Casimir bounds for spins 1 on an elongated pentagonal pyramid

All 11 sites have spin s = 1. H = Σ J Sᵢ·Sⱼ over 20 bonds:
J = 2 on 1–2, 1–5, 1–6, 1–11, 2–3, 2–7, 2–11, 3–4, 3–8, 3–11, 4–5, 4–9, 4–11, 5–10, 5–11
J = 1 on 6–7, 6–10, 7–8, 8–9, 9–10
Bound E₀, the lowest of its 177,147 energies, by splitting H into solvable pieces.

Bounds are rounded outwards (lower ones down, upper ones up). Gaps, the slack and its shares come from the printed numbers.

If H is a sum of pieces, E₀ is at least the sum of their lowest eigenvalues. S(A) sums the spins on the sites A, so S(A)² = Σ s(s+1) + 2Σ Sᵢ·Sⱼ. Two such spins of sizes a and b, coupled to c (written a ⊗ b → c), have S(A)·S(B) = [c(c+1) − a(a+1) − b(b+1)]/2. Images are under the 10 symmetries generated by (2 5)(3 4)(7 10)(8 9) and (1 2 3 4 5)(6 7 8 9 10).

Minimizing each bond, E₀ ≥ −15×2×1×(1 + 1) − 5×1×(1 + 1) = −70. That would need S₁₁·S(1…5) = −5×2 = −10, below its minimum −6.

A star is a site with some of its neighbours. A linear program shares the couplings among stars:
  0.5 S₁₁·S(1…5) ≥ −0.5×1×(5 + 1) = −3
  S₁·S(2,5,6,11) ≥ −1×(4 + 1) = −5; likewise S₂·S(1,3,7,11), S₃·S(2,4,8,11), S₄·S(3,5,9,11) and S₅·S(1,4,10,11)
  0.5 S₆·S(1,7,10) ≥ −0.5×1×(3 + 1) = −2; likewise S₇·S(2,6,8), S₈·S(3,7,9), S₉·S(4,8,10) and S₁₀·S(5,6,9)
  0.5 S₁·S(6,11) ≥ −0.5×1×(2 + 1) = −1.5; likewise S₂·S(7,11), S₃·S(8,11), S₄·S(9,11) and S₅·S(10,11)
Pairs in several pieces get their full J: 2×1 = 2 on 1–2; 1 + 2×0.5 = 2 on 1–6, 1–11; 2×0.5 = 1 on 6–7 (and pairs equivalent by symmetry). So E₀ ≥ −3 − 5×5 − 5×2 − 5×1.5 = −45.5. No weights do better: ⟨Sᵢ·Sⱼ⟩ = −1 on 1–2, 1–5, 2–3, 3–4, 4–5; −1.8 on 1–6, 2–7, 3–8, 4–9, 5–10; −1.2 on 1–11, 2–11, 3–11, 4–11, 5–11; −1.1 on 6–7, 6–10, 7–8, 8–9, 9–10 obeys all such inequalities at this energy. But it makes S(1,2,11)² = 6 + 2×(−1 − 2×1.2) = −0.8, below its minimum 0.

Adding triangles:
  0.5 S₁·S(2,6) ≥ −0.5×1×(2 + 1) = −1.5 [10 images]
  0.5 S(1,2,11)² ≥ 0; likewise S(1,5,11)², S(2,3,11)², S(3,4,11)² and S(4,5,11)²
  0.5 S₆·S(1,7) ≥ −0.5×1×(2 + 1) = −1.5 [10 images]
Pairs in several pieces get their full J: 1 + 2×0.5 = 2 on 1–2; 4×0.5 = 2 on 1–6; 2×1 = 2 on 1–11; 2×0.5 = 1 on 6–7 (and pairs equivalent by symmetry). Subtract the squares' s(s+1) terms, 7.5×2 = 15. So E₀ ≥ −10×1.5 − 10×1.5 − 15 = −45. Bicliques such as S(1,3)·S(2,11) gain nothing.

S(A)², S(B)² and S(A)·S(B) commute, so mixed pieces are solvable too, bonded or not:
  −0.04 S(1,2,11)·S(4,8,9) + 0.015 S(1,2,11)² + 0.015 S(4,8,9)² is least at 3 ⊗ 3 → 6: −0.04×9 + 0.015×12 + 0.015×12 = 0 [10 images]
  −0.01 S(1,6)·S(2,3,4,9) + 0.02 S(1,6)² is least at 1 ⊗ 4 → 5: −0.01×4 + 0.02×2 = 0 [10 images]
  −0.09 S₆·S(2,5,7,8,11) + 0.015 S(2,5,7,8,11)² is least at 1 ⊗ 3 → 4: −0.09×3 + 0.015×12 = −0.09 [10 images]
  −0.09 S₁·S(2,3,4,7) + 0.02 S(2,3,4,7)² is least at 1 ⊗ 2 → 3: −0.09×2 + 0.02×6 = −0.06 [10 images]
  0.99 S₁·S(2,5,6,11) + 0.16 S(2,5,6,11)² is least at 1 ⊗ 3 → 2: 0.99×(−4) + 0.16×12 = −2.04 [5 images]
  −0.1 S₆·S(2,5,7,11) + 0.025 S(2,5,7,11)² is least at 1 ⊗ 2 → 3: −0.1×2 + 0.025×6 = −0.05 [10 images]
  0.63 S₆·S(1,7,10) + 0.1 S(1,7,10)² is least at 1 ⊗ 3 → 2: 0.63×(−4) + 0.1×12 = −1.32 [5 images]
  −0.1 S₁·S₇ ≥ −0.1×1×1 = −0.1; likewise S₁·S₁₀, S₂·S₆, S₂·S₈, S₃·S₇, S₃·S₉, S₄·S₈, S₄·S₁₀, S₅·S₆ and S₅·S₉
  0.01 S₁·S₁₁ ≥ −0.01×1×(1 + 1) = −0.02; likewise S₂·S₁₁, S₃·S₁₁, S₄·S₁₁ and S₅·S₁₁
Pairs in several pieces get their full J: 2×0.99 + 4×0.04 + 2×0.03 − 2×0.01 − 2×0.09 = 2 on 1–2; 0.32 + 2×0.05 + 2×0.04 + 2×0.03 − 4×0.01 − 4×0.04 − 4×0.09 = 0 on 1–3; 0.99 + 0.63 + 2×0.05 + 4×0.04 + 4×0.03 = 2 on 1–6; 0.32 + 0.2 + 0.04 + 2×0.03 − 0.01 − 0.04 − 3×0.09 − 3×0.1 = 0 on 1–7; 0.05 + 0.04 + 2×0.03 − 3×0.01 − 3×0.04 = 0 on 1–8; 0.99 + 2×0.32 + 4×0.05 + 8×0.03 + 0.01 − 2×0.04 = 2 on 1–11; 2×0.63 + 4×0.03 − 2×0.09 − 2×0.1 = 1 on 6–7; 0.2 − 2×0.01 − 2×0.09 = 0 on 6–8; 0.32 + 2×0.05 + 4×0.03 − 4×0.04 − 2×0.09 − 2×0.1 = 0 on 6–11 (and pairs equivalent by symmetry). Subtract the squares' s(s+1) terms, 8.55×2 = 17.1. So E₀ ≥ −10×0.09 − 10×0.06 − 5×2.04 − 10×0.05 − 5×1.32 − 10×0.1 − 5×0.02 − 17.1 = −37.

Any state's mean energy bounds E₀ from above. A collinear state with 2, 4, 5, 6, 8 down frustrates 1–11, 3–11, 4–5, 9–10 and gives −12×2 − 4×1 + 1 + 3×2 = −21. In a coupled state Sᵢ acts as gᵢS(A) (projection theorem), with g = 1 at first. Joining A to B adds the energy K times the product S(A)·S(B), where K = Σ J gᵢgⱼ over the bonds between them:
  Align S(1,7,10) to 3: g = 1/3.
  Align S(2,5) to 2: g = 1/2.
  Align S(3,9) to 2: g = 1/2.
  Align S(4,8) to 2: g = 1/2.
  S(1,7,10) with S₆, 3 ⊗ 1 → 2: product (6 − 12 − 2)/2 = −4, K = 2×(1/3) + 2×1×(1/3) = 4/3, energy −16/3; g scales by (12 − 4)/6 = 4/3 and −1/3.
  S(1,6,7,10) with S₁₁, 2 ⊗ 1 → 3: product (12 − 6 − 2)/2 = 2, K = 2×(4/9) = 8/9, energy 16/9; g scales by (6 + 2)/12 = 2/3 and 1/3.
  S(3,9) with S(4,8), 2 ⊗ 2 → 0: product (0 − 6 − 6)/2 = −6, K = 3×2×(1/2)×(1/2) + 1×(1/2)×(1/2) = 1.75, energy −10.5.
  S(1,6,7,10,11) with S(2,5), 3 ⊗ 2 → 1: product (2 − 12 − 6)/2 = −8, K = 4×2×(8/27)×(1/2) + 2×2×(1/3)×(1/2) = 50/27, energy −400/27.
So E₀ ≤ −16/3 + 16/9 − 10.5 − 400/27 = −1559/54, with S = 1 carried by S(1,2,5,6,7,10,11).

method | certified E₀ | relative gap to −31.748
20 bonds | ≥ −70.000 | 120%
+ 101 stars | ≥ −45.500 | 43%
+ 5 triangles | ≥ −45.000 | 42%
+ 10 bicliques | ≥ −45.000 | 42%
75 pieces as above | ≥ −37.000 | 17%
best mixed pieces found on pairs, ≤ 6 connected sites, stars or bicliques (<0.1 s) | ≥ −36.802 | 16%
SDP, ⟨O†O⟩ ≥ 0 for O linear in the spins (9 moments, <0.1 s) | ≥ −46.611 | 47%
SDP, O quadratic (189 moments, 0.1 s) | ≥ −33.313 | 4.9%
collinear | ≤ −21.000 | 34%
coupled | ≤ −28.870 | 9.1%
matrix-product state (51 multiplets kept, S = 0, 1 s) | ≤ −31.748 | 0

Uncertified ⟨Sᵢ·Sⱼ⟩, averaged over images, in the matrix-product state (coupled state in brackets): −0.806 (−0.774) on 1–2, −1.428 (−1.341) on 1–6, −0.440 (−0.356) on 1–11, −1.002 (−0.833) on 6–7. The last split's slack, −31.748 + 37 = 5.252, divides among its pieces by how far their means in that state (from unrounded correlations) exceed their minima:
piece | mean | minimum | share with images
−0.09 S₆·S(2,5,7,8,11) + 0.015 S(2,5,7,8,11)² | 0.001 | −0.09 | 17%
−0.1 S₆·S(2,5,7,11) + 0.025 S(2,5,7,11)² | 0.041 | −0.05 | 17%
−0.09 S₁·S(2,3,4,7) + 0.02 S(2,3,4,7)² | 0.021 | −0.06 | 15%
0.99 S₁·S(2,5,6,11) + 0.16 S(2,5,6,11)² | −1.878 | −2.04 | 15%
−0.04 S(1,2,11)·S(4,8,9) + 0.015 S(1,2,11)² + 0.015 S(4,8,9)² | 0.073 | 0 | 14%
0.63 S₆·S(1,7,10) + 0.1 S(1,7,10)² | −1.223 | −1.32 | 9%
−0.1 S₁·S₇ | −0.072 | −0.1 | 5%
−0.01 S(1,6)·S(2,3,4,9) + 0.02 S(1,6)² | 0.023 | 0 | 4%
0.01 S₁·S₁₁ | −0.004 | −0.02 | 2%
Rounding makes the shares total 98%.